Lowest level of a polyomino of 18 squares with free and repulsive walls

A B C D · ·
· E F G H I
· J K L M N
O P Q R · ·

In the union of these 18 unit squares, a particle has the energy ∫|∇ψ|² + ∮αψ², so that ∂ψ/∂n + αψ = 0 on the boundary. Here α = 1 along the left of A and the bottom of MN; and α = 0 (free, or Neumann) on every other wall. Bound the lowest eigenvalue λ, in the continuum. How does λ respond to a change of one wall?

Bounds are rounded outwards (lower ones down, upper ones up). Gaps come from the printed bounds.

A constant ψ gives λ ≤ (1×3)/18 = 1/6. Along a straight run of squares, the energy per unit probability is at least the lowest level of an interval with the same length and end coefficients.

direction | runs | length | α at the ends | level ≥
along x | ABCD | 4 | 0, 1 | 0.0999
along x | EFGHI, JKLMN | 5 | 0, 0 | 0
along x | OPQR | 4 | 0, 0 | 0
along y | A, O | 1 | 0, 0 | 0
along y | BEJP, CFKQ, DGLR | 4 | 0, 0 | 0
along y | HM, IN | 2 | 0, 1 | 0.2899

No square's two runs are cheaper than E's, so slicing gives only λ ≥ 0.

From above, try a piecewise bilinear ψ with these corner values:

 6 11 14 15 15  ·  ·
 6 13 15 15 14 11 10
 · 16 16 15 12 10  9
19 18 17 15 11  5  5
19 18 17 15 14  ·  ·

Summed over A to R, ∫|∇ψ|² = (226 + 52 + 4 + 4 + 34 + 4 + 34 + 52 + 12 + 16 + 16 + 76 + 166 + 124 + 6 + 6 + 24 + 60)/6 = 458/3 and ∫ψ² = (3028 + 6346 + 7834 + 7834 + 8116 + 8374 + 7072 + 4996 + 3606 + 10108 + 8938 + 6358 + 3328 + 1954 + 12324 + 11028 + 9228 + 6834)/36 = 63653/18. The integral of ψ² is 128 where α = 1. So λ ≤ 5052/63653 ≤ 0.07937.

Hersch's method gives each shared edge its own number p, and adds p∫ψ² over that edge to the energy on one side and −p∫ψ² on the other, which changes nothing in total. Each square then separates into intervals with these Robin coefficients at their ends (α at walls), and λ is at least the lowest square's level. The table gives each interval's two coefficients and its ground state, with rounded constants and coordinates measured within the square, and adds up the exact levels, each rounded down.

square | x ends: ground state | y ends: ground state | level ≥
A | (1, −0.459): sin(0.263x + 0.26) | (0, 0): 1 | 0.0694
B | (0.459, −0.09): cos(0.540x − 0.70) | (−0.207, 0): cosh(0.471(1−y)) | 0.2911 − 0.2222 = 0.0689
C | (0.09, 0.013): cos(0.317x − 0.28) | (−0.031, 0): cosh(0.177(1−y)) | 0.1006 − 0.0314 = 0.0692
D | (−0.013, 0): cosh(0.114(1−x)) | (0.084, 0): cos(0.286(1−y)) | −0.0131 + 0.0816 = 0.0685
E | (0, −0.019): cosh(0.138x) | (−0.096, 0.207): cos(0.296y + 0.31) | −0.0192 + 0.0878 = 0.0686
F | (0.019, 0.088): cos(0.324x − 0.059) | (−0.065, 0.031): cosh(0.191(1−y) + 0.16) | 0.1049 − 0.0365 = 0.0684
G | (−0.088, 0.227): cos(0.337x + 0.26) | (0.043, −0.084): cosh(0.213y + 0.21) | 0.1137 − 0.0453 = 0.0684
H | (−0.227, 0.193): cosh(0.281(1−x) + 0.84) | (0.155, 0): cos(0.384(1−y)) | −0.0787 + 0.1473 = 0.0686
I | (−0.193, 0): cosh(0.454(1−x)) | (0.304, 0): cos(0.525(1−y)) | −0.2061 + 0.2755 = 0.0694
J | (0, 0.054): cos(0.230x) | (−0.073, 0.096): cos(0.126y + 0.53) | 0.0530 + 0.0158 = 0.0688
K | (−0.054, 0.115): cos(0.232x + 0.23) | (−0.047, 0.065): cos(0.122y + 0.37) | 0.0536 + 0.0148 = 0.0684
L | (−0.115, 0.528): cos(0.556x + 0.20) | (−0.187, −0.043): cosh(0.490(1−y) − 0.088) | 0.3088 − 0.2401 = 0.0687
M | (−0.528, 0.229): cosh(0.682(1−x) + 0.35) | (1, −0.155): cos(0.731y − 0.94) | −0.4649 + 0.5339 = 0.0690
N | (−0.229, 0): cosh(0.498(1−x)) | (1, −0.304): sin(0.563y + 0.51) | −0.2476 + 0.3168 = 0.0692
O | (0, 0.07): cos(0.262x) | (0, 0): 1 | 0.0683
P | (−0.07, 0.073): sinh(0.0459(1−x) + 0.74) | (0, 0.073): cos(0.267y) | −0.0022 + 0.0712 = 0.0690
Q | (−0.073, 0.103): cos(0.149x + 0.46) | (0, 0.047): cos(0.215y) | 0.0222 + 0.0462 = 0.0684
R | (−0.103, 0): cosh(0.327(1−x)) | (0, 0.187): cos(0.419y) | −0.1067 + 0.1759 = 0.0692

Hence λ ≥ 0.0683, set by O. Subdividing tightens this. Each row below uses the optimal p on its grid for the lower bound, and Rayleigh–Ritz with piecewise biquadratic functions for the upper one. Graded parts grow as 1:3:5:… from both ends.

parts per side | numbers p | functions | lower | upper | gap/upper | time
1 | 25 | 95 | 0.0688 | 0.0741 | 7.2% | 7 ms
2 equal | 122 | 333 | 0.0711 | 0.0735 | 3.3% | 10 ms
4 graded | 532 | 1241 | 0.07242 | 0.07308 | 0.90% | 40 ms
8 graded | 2216 | 4785 | 0.07283 | 0.07302 | 0.26% | 0.1 s
16 graded | 9040 | 18785 | 0.072956 | 0.073001 | 0.062% | 0.7 s

With a single wall changed, the same two methods give these enclosures of λ, for seven of the twelve walls.

wall | α | lower | upper
left of A | 1 → 0 | 0.04411 | 0.04417
bottom of MN | 1 → 0 | 0.01904 | 0.01906
right of D | 0 → ∞ | 0.1384 | 0.1401
top of O | 0 → ∞ | 0.1474 | 0.1499
right of R | 0 → ∞ | 0.1400 | 0.1414
right of IN | 0 → ∞ | 0.09429 | 0.09439
bottom of OPQR | 0 → ∞ | 0.2272 | 0.2273